Random springs in a harmonic square bilayer: the zero-point energy

Atoms of mass 1 on the infinite square bilayer (one layer directly above the other) have one displacement x each. A site has 4 in-plane bonds and 1 interlayer bond. A bond costs ½K(x_i − x_j)², with K = 1 (in-plane) and 2 (interlayer). Independently, with probability 1/4, each interlayer bond has its stiffness multiplied by 1/9.
Bound the quantum ground-state energy per atom, e, with ħ = 1.

Bounds and ranges, including those in percent, are rounded outwards (lower ends down, upper ends up). Gaps and other percentages come from the printed bounds.

Let ξ = 1 or 1/9 be the factor on an interlayer bond's stiffness, so that ξ_k = ⟨ξᵏ⟩ = 7/9, 61/81, 547/729, 4921/6561. With D the force-constant matrix in mass-weighted coordinates, e = ½ tr √D per atom. This is 1.180338 to 1.180367 if every ξ = 1, and 0.989823 to 0.989841 if every ξ = 1/9. It is jointly concave in the ξ's and, as a trace norm, jointly convex in their square roots. By Jensen's inequality, the uniform crystal with ξ = 7/9 gives e ≤ 1.1388, and that with ξ = 25/36 = ⟨√ξ⟩² gives e ≥ 1.1222. Raising one ξ lowers D^(−1/2), and with it the slope of e in any other, so e is also concave in the probability. Two pure domains thus give e ≥ 3/4 × 1.180338 + 1/4 × 0.989823 ≥ 1.1327.

At most μ₀ = 1 mode per atom can have ω > 0. The moments μ_k = tr Dᵏ per atom are sums over closed walks on the springs. Staying on one has the weight K(1/m_i + 1/m_j), and stepping to another at the same atom ±K/m. Using one interlayer bond j times brings a factor ξ_j:
μ₁ = 4 + 2ξ₁ = 50/9
μ₂ = 20 + 16ξ₁ + 8ξ₂ = 3116/81
μ₃ = 112 + 120ξ₁ + 96ξ₂ + 32ξ₃ = 219896/729
μ₄ = 676 + 896ξ₁ + 896ξ₂ + 64ξ₁² + 512ξ₃ + 128ξ₄ = 16839140/6561

Now 2e sums ω over the modes, and μ_k sums ω²ᵏ. By Hölder's inequality, e ≤ ½√(μ₀μ₁) ≤ 1.1786 and e ≥ ½√(μ₁³/μ₂) ≥ 1.0556. Polynomials that are nonnegative for ω ≥ 0 and have no odd power beyond ω, summed over the modes, do better:
(ω − 2)²(ω − 3)²(ω² + 10ω + 31) = ω⁶ − 32ω⁴ + 583ω² − 1500ω + 1116 ≥ 0, so 3000e ≤ 1116μ₀ + 583μ₁ − 32μ₂ + μ₃, or e ≤ 1.1419.
ω(ω − 2)²(ω − 3)²(31ω³ + 310ω² + 1111ω + 1500) = 31ω⁸ − 842ω⁶ + 8623ω⁴ − 50004ω² + 54000ω ≥ 0, so 108000e ≥ 50004μ₁ − 8623μ₂ + 842μ₃ − 31μ₄, or e ≥ 1.1157.

Such polynomials with n double roots need the moments up to μ_2n, and the best roots are Gauss nodes. The moments are exact, from an expansion in the fluctuations of ξ with the listed number of terms.
n | μ_2n/μ_(2n−1) | terms | e ≥ | e ≤ | gap/upper bound | seconds from n − 1 to n
2 | 8.51 | 36 | 1.1161 | 1.1408 | 2.2% | 0.003
3 | 9.39 | 128 | 1.1269 | 1.1361 | 0.81% | 0.004
4 | 9.94 | 404 | 1.1302 | 1.1346 | 0.39% | 0.008
5 | 10.3 | 1200 | 1.13167 | 1.13406 | 0.21% | 0.01
6 | 10.5 | 3440 | 1.13236 | 1.13381 | 0.13% | 0.03
8 | 10.9 | 26708 | 1.13295 | 1.13361 | 0.058% | 0.2
10 | 11.0 | 199324 | 1.13318 | 1.13354 | 0.032% | 2
12 | 11.1 | 1455666 | 1.133294 | 1.133499 | 0.018% | 18
13 | 11.2 | 3911580 | 1.133326 | 1.133489 | 0.014% | 52
In all, 1.133326 ≤ e ≤ 1.133489.

The random mixture lies 0.05% to 0.07% above two pure domains. At other probabilities, with n = 12:
probability | μ₁ | μ₂ | e ≥ | e ≤ | excess over domains
0.1 | 262/45 | 16924/405 | 1.161482 | 1.161691 | 0.01% to 0.04%
0.5 | 46/9 | 2668/81 | 1.085974 | 1.086172 | 0.08% to 0.11%
0.75 | 14/3 | 740/27 | 1.038155 | 1.038344 | 0.06% to 0.09%
0.9 | 4.4 | 1084/45 | 1.009173 | 1.009352 | 0.02% to 0.05%